Bounds on the spin states of two spin-3/2 ions joined by a ligand at 150°

The cluster has eight orbitals and 10 electrons, with model parameters in eV:
- ions A and B: orbitals d₁, d₂ and d₃ at ε = −4.6; U = 4, J = 0.6
- ligand L: orbitals x and y at ε = −6; U = 3, J = 0.6
Each atom has Σ εᵢnᵢ + U Σ nᵢ↑nᵢ↓, plus Kanamori's (U − 5J/2)nᵢnⱼ − 2J Sᵢ·Sⱼ + J(c†ᵢ↑c†ᵢ↓cⱼ↓cⱼ↑ + h.c.) for each pair of its orbitals. The hopping −t Σσ (c†ᵢσ cⱼσ + h.c.) has t = 1.45 for A(d₁)–L(x); t = −1.45 for B(d₁)–L(x); t = 0.39 for A(d₁)–L(y) and B(d₁)–L(y).

E(S) is this finite model's lowest energy with total spin S, measured from −26.4 eV, the rounded minimum without hopping. Which spin is lowest, and how much of the Hilbert space does a proof need?

Bounds are rounded outwards (lower ones down, upper ones up, after a tiny safety margin that can shift even round values). Unless stated otherwise, differences and percentages come from the printed numbers.

Write n(s) for an atom with n electrons and spin s. The atomic multiplets used below are
- A and B: 2(1) at −7; 2(0) at −5.8; 3(3/2) at −7.2; 3(1/2) at −5.4; 4(1) at −2.2; 4(0) at −1
- L: 2(1) at −10.8; 2(0) at −9.6 and −8.4; 3(1/2) at −12; 4(0) at −12

Sort the states of spin S into classes by the multiplet on each atom, merging classes that differ by a symmetry of the bond pattern. If a state's parts have lengths xₖ, then ⟨H⟩ ≥ Σ fₖxₖ² − 2Σ τₖₗxₖxₗ, where fₖ is class k's atomic energy and τₖₗ, for l < k, is the norm of the hopping between two classes. So this comparison matrix's lowest eigenvalue bounds E(S) from below. H also conserves the parity of the electron count in each of {A(d₁), L(x), L(y), B(d₁)}, A(d₂), A(d₃), B(d₂) and B(d₃), so each parity sector can have its own matrix, and E(S) is at least the least of their bounds. Numerically a lowest state lies in (even, odd, odd, odd, odd) for S = 0 and 3. There the matrix has 13 classes for S = 0 and three classes for S = 3.

class | A L B | f | τ to earlier rows, S = 0 | τ to earlier rows, S = 3 | x² at the bound, S = 0 | true weight
1 | 3(3/2) 4(0) 3(3/2) | 0 | – | – | 0.811 | 0.834
2 | 3(1/2) 4(0) 3(1/2) | 3.6 | – | no such state | 0.001 | 0.0002
3 | 4(1) 3(1/2) 3(3/2) | 5 | 2.12 to 1 | 2.12 to 1 | 0.160 | 0.148
4 | 4(1) 4(0) 2(1) | 5.2 | 1.73 to 3 | no such state | 0.016 | 0.011
5 | 4(1) 3(1/2) 3(1/2) | 6.8 | 2.12 to 2, 1.23 to 4 | no such state | 0.004 | 0.001
6 | 4(0) 4(0) 2(0) | 7.6 | – | no such state | <10⁻⁵ | <10⁻⁵
7 | 4(0) 3(1/2) 3(1/2) | 8 | 2.12 to 2, 2.12 to 6 | no such state | 0.0001 | <10⁻⁵
8 | 4(1) 2(1) 4(1) | 11.2 | 1.23 to 3, 1.73 to 5 | 2.12 to 3 | 0.002 | 0.0003
9 | 4(1) 2(0) 4(1) | 12.4 | 1.73 to 3, 1.23 to 5 | no such state | 0.003 | 0.003
10 | 4(1) 2(1) 4(0) | 12.4 | 1.50 to 5, 1.50 to 7 | no such state | 0.00006 | <10⁻⁵
11 | 4(1) 2(0) 4(1) | 13.6 | 1.73 to 3, 1.23 to 5 | no such state | 0.003 | 0.002
12 | 4(0) 2(0) 4(0) | 14.8 | 2.12 to 7 | no such state | <10⁻⁵ | <10⁻⁵
13 | 4(0) 2(0) 4(0) | 16 | 2.12 to 7 | no such state | <10⁻⁵ | <10⁻⁵

With their entries unrounded, the matrices' lowest eigenvalues are at least −0.944 and −0.828. Next, keep all states below a cut in f. Alone they give an upper bound. Keeping their coupling to the rest, whose own block is replaced by floors from its comparison matrix, gives a lower bound. For S = 0 the cuts keep 1, 1, 86, 441 and 739 of 1176 states. The last row is a verified diagonalization, and the others took 20 s in all.

method | E(0) | E(1) | E(2) | E(3)
classes by charge alone | ≥ −1.778 | ≥ −1.778 | ≥ −1.438 | ≥ −0.849
classes by multiplet | ≥ −1.014 | ≥ −1.856 | ≥ −1.550 | ≥ −0.849
classes by multiplet and parity | ≥ −0.944 | ≥ −1.266 | ≥ −1.214 | ≥ −0.828
cut at 1 eV | [−0.944, 0.001] | [−1.266, 0.001] | [−1.214, 0.001] | [−0.828, 0.001]
cut at 3 eV | [−0.944, 0.001] | [−1.266, 0.001] | [−1.214, 0.001] | [−0.828, 0.001]
cut at 6 eV | [−0.944, −0.827] | [−1.067, −0.820] | [−0.898, −0.804] | [−0.793, −0.780]
cut at 10 eV | [−0.894, −0.829] | [−0.879, −0.821] | [−0.846, −0.805] | [−0.793, −0.780]
cut at 16 eV | [−0.894, −0.893] | [−0.879, −0.878] | [−0.846, −0.845] | [−0.793, −0.792]
all states | [−0.8932, −0.8931] | [−0.8781, −0.8780] | [−0.8460, −0.8459] | [−0.7922, −0.7921]

For S = 0 the multiplet bound in the sector shown misses the last row's upper end by 0.0509 eV, or 5.7% of |E(0)|, which measures the gain from hopping. Making the true state's couplings between classes all negative accounts for 1% of the unrounded slack; that part is interference around loops of classes. Finer classes needn't help: for S = 1 and 2, splitting the charge classes by multiplet lowers the bound. The ground state is a singlet, and the triplet is 15.0 to 15.2 meV higher. Given its upper bound, the rows down to the cut at 10 eV already exclude the other spins shown. Comparing the bounds by multiplet and parity with each other would wrongly favour S = 1. Successive intervals from S = 0 are in the ratio 1 : 2.13 : 3.56, where a Heisenberg coupling gives 1 : 2 : 3 and pure double exchange gives equal ones.

With every hopping scaled, the bound by multiplet and parity and a numerical eigenvector give these brackets.

factor | E(0) | E(1) | E(2) | E(3) | width/|E(0)|
0.25 | [−0.05656, −0.05634] | [−0.0576, −0.0562] | [−0.0577, −0.0560] | [−0.05602, −0.05581] | 0.39%
0.5 | [−0.2285, −0.2250] | [−0.246, −0.223] | [−0.247, −0.221] | [−0.2202, −0.2171] | 1.6%
1.5 | [−2.209, −1.969] | [−3.986, −1.927] | [−3.014, −1.828] | [−1.712, −1.592] | 12%
2 | [−4.515, −3.373] | [−7.715, −3.316] | [−5.235, −3.176] | [−2.780, −2.524] | 34%